Anharmonic zero-point energy of CSe₂

In dimensionless normal coordinates q ∈ ℝ⁴, without rotational and Coriolis terms, model CSe₂ by H = Σωᵢ(pᵢ² + qᵢ²)/2 + V₃ + V₄ + 0.04Σqᵢ⁶, with pᵢ = −i∂ᵢ. In cm⁻¹, ω₁ = 1321 (C–Se stretch), ω₂ = 378 (C–Se stretch), ω₃ = 323 (bend) and ω₄ = 323 (bend), and

V₃ = −89q₁²q₂ − 7.9q₂³ + 30(q₂q₃² + q₂q₄²),
V₄ = 3.2q₁⁴ + 4.6q₁²q₂² − 12(q₁²q₃² + q₁²q₄²) + 0.21q₂⁴ − 2.8(q₂²q₃² + q₂²q₄²) + 1.5(q₃⁴ + q₄⁴) + 3q₃²q₄².

These are the leading terms, rounded, of a fit to B3LYP/def2-TZVPP gradients, and the sextic wall is added by hand. Bound the lowest eigenvalue E. All claims are about this model, not about experiment.

Bounds, including any figure marked "at least", are rounded outwards (lower ones down, upper ones up), and the threshold for t is rounded up. Widths and percentages come from the printed numbers.

The wall is needed. Without it, the potential along q = t(0, −1, 1, 0) is 350.5t² − 22.1t³ − 1.09t⁴, negative beyond t = 10.5, so a wave packet moved out there has arbitrarily low energy.

The harmonic ground state has energy 1172.5, plus ¾(3.2 + 0.21 + 3) + ¼(4.6 − 24 − 5.6 + 3) = −0.6925 from V₄ and 0.3 from the wall. So E ≤ 1172.1075. At second order, V₃'s mean slopes lower this by 26.35²/756 = 0.9184, and its three-quantum states by 1.1364 (0.6557 from q₁²q₂). The result, 1170.0527, is no bound.

For polynomials Wᵢ(q), ‖(∂ᵢ + Wᵢ)ψ‖² ≥ 0 says that pᵢ² ≥ ∂ᵢWᵢ − Wᵢ². So E ≥ L if the potential plus Σωᵢ(∂ᵢWᵢ − Wᵢ²)/2 − L is a sum of squares. A semidefinite program finds W and Gram matrices of sizes 10, 6, 6, 2, 6, 2, 2 and 1, which are then made exact and checked. The slack is the distance from L to the best upper bound, 1170.033, relative to the 2.07 by which the harmonic state lies above that.

terms in Wᵢ | coefficients | L | slack | time
linear | 5 | 666.1 | 24300% | 100 ms
linear, and qᵢ², qᵢ³ | 10 | 1099.6 | 3400% | 100 ms
any quadratic (without qᵢ³) | 12 | 876.4 | 14200% | 200 ms
cubic in qᵢ and one other mode | 28 | 1169.78 | 12% | 200 ms
any cubic | 28 | 1169.78 | 12% | 200 ms

Ritz's method gives E ≤ 1171.19 with up to 2 quanta (15 states), 1170.036 with up to 4 quanta (70 states) and 1170.033 with up to 6 quanta (210 states). Up to 14 quanta change none of these digits.

The last certificate's largest terms are

W₁ ≈ 0.9986q₁ − 0.058q₁q₂ − 0.0046q₁q₃² − 0.0046q₁q₄² + 0.0023q₁³
W₂ ≈ 0.9992q₂ − 0.075 − 0.032q₁² + 0.0316q₃² + 0.0316q₄²
W₃ ≈ 0.9983q₃ + 0.0555q₂q₃ − 0.0175q₁²q₃ + 0.0044q₃³ + 0.004q₃q₄²
W₄ ≈ 0.9983q₄ + 0.0555q₂q₄ − 0.0175q₁²q₄ + 0.0044q₄³ + 0.004q₃²q₄

To first order, −89q₁²q₂ calls for 2·(−89)/3020 = −0.059 as the coefficient of q₁q₂ in W₁; the optimum has −0.058. The dual program is a relaxation: it minimizes the energy over moments of q that obey just these inequalities. The next table gives the fall in L when one Wᵢ alone is kept linear, and uncertified moments for linear W / cubic W / the best Ritz state.

mode | loss | ⟨q⟩ | ⟨q²⟩ | ⟨q⁴⟩
1 (1321) | 220 | 0 | 1.080 / 0.504 / 0.504 | 88.57 / 0.72 / 0.76
2 (378) | 9.3 | 0.026 / 0.070 / 0.070 | 0.594 / 0.511 / 0.510 | 26.46 / 0.76 / 0.78
3 (323) | 0.62 | 0 | 0.802 / 0.501 / 0.500 | 48.81 / 0.75 / 0.75
4 (323) | 0.62 | 0 | 0.802 / 0.501 / 0.500 | 48.81 / 0.75 / 0.75

Of the first row's slack, the second row (one-mode terms) removes 86%, and the fourth (those and pairs of modes) 99.950%. For this model of CSe₂, 1169.78 ≤ E ≤ 1170.033, a width of 0.022% of E. The harmonic value 1172.5 is too high by at least 2.4, and the second-order one is too high by at least 0.019. With the wall raised from 0.04, the same methods give [1170.21, 1170.65] (width 0.44) at 0.12 and [1171.5, 1172.8] (width 1.3) at 0.4.

Gaps and ratios use the printed bounds unless stated. Intermediate decimals and uncertified values are each rounded from full precision, but the second-order result uses the printed terms. The final lower bound is the row 'any cubic', and needs its whole certificate, not just the terms printed.